Proving Temple's hypothesis for ¹A₁, ³E and ³A₁ in He₅H⁹⁺ (regular octahedron, R = 1.25 bohr)

Two electrons move in the continuum around fixed nuclei: He(1) and He(2) are the poles of a regular octahedron with every edge R, and He(3), He(4), He(5) and H go round its equator, where R = 1.25. In atomic units Ĥ = h₁ + h₂ + 1/r₁₂, with h = −∇²/2 − 2/r_He(1) − 2/r_He(2) − 2/r_He(3) − 2/r_He(4) − 2/r_He(5) − 1/r_H. Energies omit the nuclear repulsion, 4·2/1.25 + 8·4/1.25 + 2/1.7678 + 2·4/1.7678 ≈ 37.657. The point group is C4v, with He(1) at (0, −0.88, −0.08), He(4) at (0, 0, 0.80) and H at (0, 0, −0.96) and the others placed by symmetry. In each of the sectors ¹A₁ (totally symmetric), ³E (transforming like x) and ³A₁, the levels are E₀ ≤ E₁ ≤ …, with each multiplet counted once. How much repulsion must a bound on E₁ keep for Temple's inequality to bound E₀?

Bounds are rounded outwards (lower ones and ρ down, upper ones up). Gaps and widths come from the printed numbers, and the gaps are rounded up.

For a normalized ψ of K symmetrized correlated Gaussians, λ = ⟨Ĥ⟩ is an upper bound and r = (Ĥ − λ)ψ is the residual. If λ < ρ ≤ E₁, then (Ĥ − E₀)(Ĥ − ρ) ≥ 0, which gives Temple's E₀ ≥ λ − ‖r‖²/(ρ − λ). Even with half its kinetic energy, h is certified to stay above −12.5. So with T the electrons' kinetic energy and any s > 0, Ĥ + c ≥ (T + s)/2 for c = 25 + s/2. Dividing the product by Ĥ + c discounts the residual's short wavelengths, and gives the weighted bound E₀ ≥ λ − μ(ρ + c)/(ρ − λ) for a certified μ ≥ 2⟨r|(T + s)⁻¹|r⟩. Both norms are rounded up far enough to cover the rounding of λ.

The states of h below −2.97 are counted by the eigenvalues above 1 of its Birman–Schwinger kernel. Expanding that in 1710 Sturmians, with a bound on the rest, shows that eigenvalue number 27 is at most 0.948, so there are only 26: 8×a₁ + 6×e + 3×b₁ + 3×b₂. Gaussian orbitals |i⟩ approximate those, and a₁ + e + b₂ more allow for correlation. Bounds on their residuals prove h ≥ Σ eᵢ|i⟩⟨i| − 2.97(1 − P), where P projects on all 30. These are the main ones used below, with their radius about the centre of charge, their mean inverse distance from each kind of centre (which shows where they sit) and their e:

orbital | √⟨r²⟩ | ⟨1/r_He(1)⟩ | ⟨1/r_He(4)⟩ | ⟨1/r_H⟩ | e
1a₁ | 0.830 | 1.11 | 1.27 | 0.90 | −10.317
1e | 1.03 | 1.17 | 0.85 | 0.81 | −8.343
2a₁ | 1.03 | 0.87 | 1.85 | 0.95 | −7.984
1b₁ | 1.16 | 1.21 | 0.76 | 0.74 | −6.815
3a₁ | 1.2 | 0.88 | 0.93 | 1.38 | −6.118
4a₁ | 1.5 | 0.75 | 0.84 | 0.80 | −5.571
2e | 1.4 | 0.75 | 0.88 | 0.73 | −5.230
3e | 1.9 | 0.65 | 0.57 | 0.56 | −4.361
5a₁ | 1.9 | 0.57 | 0.81 | 0.62 | −4.254
6a₁ | 1.8 | 0.64 | 0.79 | 0.76 | −3.787
7a₁ | 2.4 | 0.56 | 0.52 | 0.52 | −3.469

Without repulsion a configuration has its bare energy, the sum of its e. A state with an electron outside P is only known to lie above −10.317 − 2.97 = −13.287, a ceiling on every bound from these orbitals. Bazley's projection restores part of the repulsion: by Cauchy–Schwarz, 1/r₁₂ is at least the operator that is (Q r₁₂ Q)⁻¹ on a set Q of configurations and 0 elsewhere, so that replacement lowers every level. A bound is set either by an eigenvalue of the matrix inside Q or by something left outside. Q starts from the lowest two configurations. Each later step adds the lowest one outside if that holds the bound down, and otherwise the one that gains most at that step. The first few give a certificate: with their bare energies D on a diagonal and a rounded matrix M ≥ Q r₁₂ Q, completing squares in D + M⁻¹ − x leaves as many negative ones as there are eigenvalues below x. That is done with the exact M⁻¹ and shown rounded, without terms under 0.0005, and rounding M and x can leave it a little below the table's row for the same configurations. The conclusions use each table's last row, and not these short certificates. Each table also shows how far below λ the two bounds on E₀ fall with that ρ, rounded up.

¹A₁ has 9·10/2 (a₁⊗a₁) + 7·8/2 (e⊗e) + 3·4/2 (b₁⊗b₁) + 4·5/2 (b₂⊗b₂) = 89 configurations. With K = 128 (61 s), λ = −19.527783, ‖r‖² = 0.255, s = 2, c = 26 and μ = 2.98×10⁻⁵.

added to Q | its bare energy | ρ set by | ρ | ρ − λ | Temple gap | weighted gap
nothing |  | 1a₁ 2a₁ | −18.301 | 1.226783 | 0.208 | 0.000188
(1a₁)² | −10.317 − 10.317 = −20.634 | 1a₁ 2a₁ | −18.301 | 1.226783 | 0.208 | 0.000188
1a₁ 2a₁ | −10.317 − 7.984 = −18.301 | Q's matrix | −17.345 | 2.182783 | 0.117 | 0.000119
2a₁ 3a₁ | −7.984 − 6.118 = −14.102 | Q's matrix | −17.322 | 2.205783 | 0.116 | 0.000118
1a₁ 5a₁ | −10.317 − 4.254 = −14.571 | Q's matrix | −17.300 | 2.227783 | 0.115 | 0.000117
1e 2e | −8.343 − 5.230 = −13.573 | Q's matrix | −17.283 | 2.244783 | 0.114 | 0.000116
(2a₁)² | −7.984 − 7.984 = −15.968 | Q's matrix | −17.269 | 2.258783 | 0.113 | 0.000116
all 89 |  | Q's matrix | −17.237 | 2.290783 | 0.112 | 0.000114

Dropping the repulsion already gives ρ > λ. For the first three, with x = −17.323:

rows of M | rows of M⁻¹, to four decimals | diagonal of D + M⁻¹ − x
1.080  −0.049  0.022 | 0.9280  0.0417  −0.0086 | −2.3830
−0.049  1.049  −0.204 | 0.0417  0.9832  0.1438 | 0.0052
0.022  −0.204  1.388 | −0.0086  0.1438  0.7417 | 3.9627

The quadratic form is about 3.963(v₃ − 0.002v₁ + 0.036v₂)² − 2.383(v₁ − 0.018v₂)² + 0.0007v₂². Outside Q nothing is below (1e)² at −16.686, so E₁ ≥ −17.323, against the table's −17.322.

³E has 9·7 (a₁⊗e) + 7·3 (e⊗b₁) + 7·4 (e⊗b₂) = 112 configurations. With K = 256 (120 s), λ = −17.8826029, ‖r‖² = 0.165, s = 5, c = 27.5 and μ = 1.54×10⁻⁵.

added to Q | its bare energy | ρ set by | ρ | ρ − λ | Temple gap | weighted gap
nothing |  | 1e 2a₁ | −16.327 | 1.5556029 | 0.107 | 0.0001107
1a₁ 1e | −10.317 − 8.343 = −18.660 | 1e 2a₁ | −16.327 | 1.5556029 | 0.107 | 0.0001107
1e 2a₁ | −8.343 − 7.984 = −16.327 | Q's matrix | −15.615 | 2.2676029 | 0.0728 | 0.0000808
3a₁ 2e | −6.118 − 5.230 = −11.348 | Q's matrix | −15.606 | 2.2766029 | 0.0725 | 0.0000805
1e 5a₁ | −8.343 − 4.254 = −12.597 | Q's matrix | −15.598 | 2.2846029 | 0.0723 | 0.0000803
2a₁ 3e | −7.984 − 4.361 = −12.345 | Q's matrix | −15.591 | 2.2916029 | 0.0721 | 0.0000801
1b₁ 2e | −6.815 − 5.230 = −12.045 | Q's matrix | −15.587 | 2.2956029 | 0.0719 | 0.0000800
all 112 |  | Q's matrix | −15.567 | 2.3156029 | 0.0713 | 0.0000794

Dropping the repulsion already gives ρ > λ. For the first three, with x = −15.607:

rows of M | rows of M⁻¹, to four decimals | diagonal of D + M⁻¹ − x
1.423  −0.046  0.006 | 0.7035  0.0230  0.0000 | −2.3495
−0.046  1.406  −0.184 | 0.0230  0.7217  0.0742 | 0.0017
0.006  −0.184  1.788 | 0.0000  0.0742  0.5669 | 4.8259

The quadratic form is about 4.826(v₃ + 0.015v₂)² − 2.350(v₁ − 0.010v₂)² + 0.0008v₂². Outside Q nothing is below 1a₁ 2e at −15.547, so E₁ ≥ −15.607, against the table's −15.606.

³A₁ has 9·8/2 (a₁⊗a₁) + 7·6/2 (e⊗e) + 3·2/2 (b₁⊗b₁) + 4·3/2 (b₂⊗b₂) = 66 configurations. With K = 128 (51 s), λ = −17.494141, ‖r‖² = 0.333, s = 5, c = 27.5 and μ = 6.71×10⁻⁵.

added to Q | its bare energy | ρ set by | ρ | ρ − λ | Temple gap | weighted gap
nothing |  | 1a₁ 3a₁ | −16.435 | 1.059141 | 0.315 | 0.000702
1a₁ 2a₁ | −10.317 − 7.984 = −18.301 | 1a₁ 3a₁ | −16.435 | 1.059141 | 0.315 | 0.000702
1a₁ 3a₁ | −10.317 − 6.118 = −16.435 | 1a₁ 4a₁ | −15.888 | 1.606141 | 0.208 | 0.000486
1a₁ 4a₁ | −10.317 − 5.571 = −15.888 | Q's matrix | −15.734 | 1.760141 | 0.190 | 0.000449
1a₁ 7a₁ | −10.317 − 3.469 = −13.786 | Q's matrix | −15.727 | 1.767141 | 0.189 | 0.000448
3a₁ 4a₁ | −6.118 − 5.571 = −11.689 | Q's matrix | −15.720 | 1.774141 | 0.188 | 0.000446
2a₁ 6a₁ | −7.984 − 3.787 = −11.771 | Q's matrix | −15.715 | 1.779141 | 0.188 | 0.000445
all 66 |  | Q's matrix | −15.695 | 1.799141 | 0.186 | 0.000441

Dropping the repulsion already gives ρ > λ. For the first three, with x = −15.735:

rows of M | rows of M⁻¹, to four decimals | diagonal of D + M⁻¹ − x
1.377  −0.045  −0.036 | 0.7274  0.0229  0.0164 | −1.8386
−0.045  1.429  −0.001 | 0.0229  0.7005  0.0010 | 0.0005
−0.036  −0.001  1.601 | 0.0164  0.0010  0.6250 | 0.4720

The quadratic form is about −1.839(v₁ − 0.012v₂ − 0.009v₃)² + 0.472(v₃ + 0.002v₂)² + 0.0008v₂². Outside Q nothing is below 1a₁ 5a₁ at −14.571, so E₁ ≥ −15.735, against the table's −15.734.

Below, E₀ is enclosed by λ and the smallest gap. Separate Ritz calculations bound E₁ from above. The width of E₀'s enclosure is given relative to the ionization energy (the ion's ground energy, from a separate trial function, less this level's upper bound: −10.316 + 19.527 = 9.211 for ¹A₁, −10.316 + 17.882 = 7.566 for ³E, −10.316 + 17.494 = 7.178 for ³A₁).

sector | leading configurations of E₀ → E₁ (uncertified) | E₀ | width | E₁ | E₁ − E₀
¹A₁ | (1a₁)² (98%) → 1a₁ 2a₁ (97%) | [−19.527897, −19.527783] | 0.0012% | [−17.237, −17.133] | [2.290, 2.395]
³E | 1a₁ 1e (over 99%) → 1e 2a₁ (over 99%) | [−17.8826823, −17.8826029] | 0.0010% | [−15.567, −15.533] | [2.315, 2.350]
³A₁ | 1a₁ 2a₁ (over 99%) → 1a₁ 3a₁ (over 99%) | [−17.494582, −17.494141] | 0.0061% | [−15.695, −15.647] | [1.799, 1.848]

The second Ritz value of ψ's Gaussians, −17.096 in ¹A₁, −15.486 in ³E and −15.570 in ³A₁, is above E₁ and would be a false ρ. The lowest triplet is ³E, as the same methods give ³A₁ ≥ −17.494582, ³B₁ ≥ −16.359, ³A₂ ≥ −15.915 and at least −14.939 in every other sector.